A donor in a parabolic dot

The confinement has ω_x = 0.5, ω_y = 0.5 and ω_z = 2. In effective atomic units and without spin, H = ½p² + 0.125x² + 0.125y² + 2z² − 1/r. Enclose E, the lowest level with L_z = m = 2 and odd parity under z → −z, in the 3D continuum.

Bounds, including intermediate ones, are rounded outwards (lower ones down, upper ones up). Gaps and percentages come from the printed numbers.

Expanded, H = H₀ − 1/r with H₀ = ½p² + 0.125ρ² + 2z², where ρ² = x² + y². Its transverse frequency is 0.5. Its spectrum in the sector starts at E₀ = 3·0.5 + 1.5·2 = 4.5.

Dropping the harmonic terms leaves the Coulomb level n = 4, so E ≥ −1/32. The tangent 0.125ρ² ≥ 0.9886 − 1.955/ρ² turns |m| = 2 into 0.3 and n into 2.3, so dropping the well in z, E ≥ 0.8940. Giving 0.055p² to the attraction puts its level n = 4 at −0.03125/0.11. Then H₀ − 0.055p² starts at 4.5·√0.89 ≥ 4.2452. Together, E ≥ 3.9611. From above, the trial function r³ e^(−λr) with nℓ = 4f has ⟨H⟩ = 0.5λ² − 0.25λ + 16.875/λ², and λ = 2.5 gives E ≤ 5.2.

To prove E ≥ ε, show that H − ε has no negative eigenvalue. For a share t of the kinetic energy, write H − ε = [t(p² + λ²)/2 − 1/r] + W. The bracket is diagonal in the Sturmians, which are Coulomb functions with the common exponent λ and ⟨1/r⟩ = 1. Its entries are tλn − 1, with n = radial nodes + ℓ + 1, so only the first few are negative. If W ≥ 0, then W ≥ WP(PWP)⁻¹PW for any projector P (Aronszajn), and with P on a few Sturmians that leaves a finite matrix. For one function φ, with w = ⟨s, Wφ⟩ on each Sturmian s, the determinant changes sign, so that one negative eigenvalue is lifted, if ⟨φ, Wφ⟩ + Σw²/(tλn − 1) < 0. Sturmians left out of a table have w = 0.

Take t = 0.073, λ = 3 and ε = 4.004. Then H₀ − 0.0365p² starts at 4.5·√0.927 ≥ 4.3326. That is at least ε + tλ²/2 = 4.3325, so W ≥ 0. For the single Sturmian φ with nℓ = 4f,
  Wφ = [11.124/r − 8.504 + 0.125ρ² + 2z²]φ.
The table has each operator's element between s and φ at λ = 1. By scaling, w is their sum with the weights −8.504/3 ≈ −2.8347, 0.125/3³ ≈ 0.0046296 and 2/3³ ≈ 0.074074, plus 11.124 for s = φ.
s (nℓ) | overlap | ρ² | z² | w | tλn − 1 | w²/(tλn − 1)
4f | 4 | 60 | 30 | 2.285 | −0.124 | −42.11
5f | −√2 | −45√2 | −45√2/2 | 1.357 | 0.095 | 19.38
6f | 0 | 30 | 15 | 1.250 | 0.314 | 4.976
6h | 0 | −12√5 | 12√5 | 1.863 | 0.314 | 11.05
7f | 0 | −√30 | −√30/2 | −0.2282 | 0.533 | 0.09770
7h | 0 | 2√15 | −2√15 | −0.5379 | 0.533 | 0.5428
The last column and ⟨φ, Wφ⟩ = 2.285 add up to −3.8 < 0. That lifts the bracket's only negative entry, so E ≥ 4.004.

Now P takes all Sturmians with n ≤ N. The upper bound is Rayleigh–Ritz's in the same shells, with its own λ, and both are checked in interval arithmetic.
N | functions | λ | t | lower | upper | gap/binding | seconds, given λ
4 | 1 | 2.8 | 0.078 | 4.01 | 5.2 | 2.7 | 0.008
5 | 2 | 2.3 | 0.096 | 4.02 | 5.04 | 2.3 | 0.008
6 | 4 | 3 | 0.0674 | 4.040 | 4.39 | 0.79 | 0.009
8 | 9 | 3 | 0.0661 | 4.0511 | 4.148 | 0.22 | 0.01
10 | 16 | 2.5 | 0.0819 | 4.0558 | 4.087 | 0.071 | 0.01
13 | 30 | 4 | 0.04307 | 4.05746 | 4.0620 | 0.010 | 0.02
17 | 56 | 4 | 0.04304 | 4.057672 | 4.05789 | 4.9e-4 | 0.03
23 | 110 | 5 | 0.02995 | 4.0577252 | 4.05772918 | 9.0e-6 | 0.06
31 | 210 | 5 | 0.029 | 4.057728548 | 4.057728562 | 3.2e-8 | 0.06
The binding energy obeys 0.442271438 ≤ E₀ − E ≤ 0.442271452, and relative gaps use its lower end. The earlier lower bounds fall short of the best upper one by 925% (free atom), 715% (tangent), 22% (shared kinetic energy) and 12% (one-function projection).

Keeping only the lowest angular momenta, at N = 17 and the same λ, with t searched afresh:
max ℓ | its weight in ψ at N = 31 (uncertified) | lower | upper
3 | 0.6793 | 4.006 | 4.94
5 | 0.2471 | 4.045 | 4.32
7 | 0.0594 | 4.0550 | 4.129
9 | 0.0118 | 4.0572 | 4.076
11 | 0.0021 | 4.05765 | 4.0616

The best Ritz function's moments (uncertified), with the first trial's in brackets, are ⟨1/r⟩ ≈ 0.456 (0.625), ⟨ρ²⟩ ≈ 5.29 (2.40) and ⟨z²⟩ ≈ 0.741 (1.20).

Other levels, bounded the same way:
sector | level | lower | upper | level − E ≥ | ≤
m = 0, even in z | 1 | 0.27820 | 0.27824 | −3.77953 | −3.77948
m = 0, odd in z | 1 | 2.67696 | 2.67697 | −1.38077 | −1.38075
m = 1, even in z | 1 | 1.36222 | 1.36223 | −2.69551 | −2.69549

The sector's lowest level of H + gρ² is concave in g, and its slope is the mean ⟨ρ²⟩. So the chords between lower bounds at ±g and E ≤ 4.057728562 enclose that mean.
g | lower at g | lower at −g | mean ≥ | ≤
0.04 | 4.255924560 | 3.827808884 | 4.95 | 5.75
0.004 | 4.078738561 | 4.036410708 | 5.252 | 5.330
0.0004 | 4.059843170 | 4.055610848 | 5.2865 | 5.2943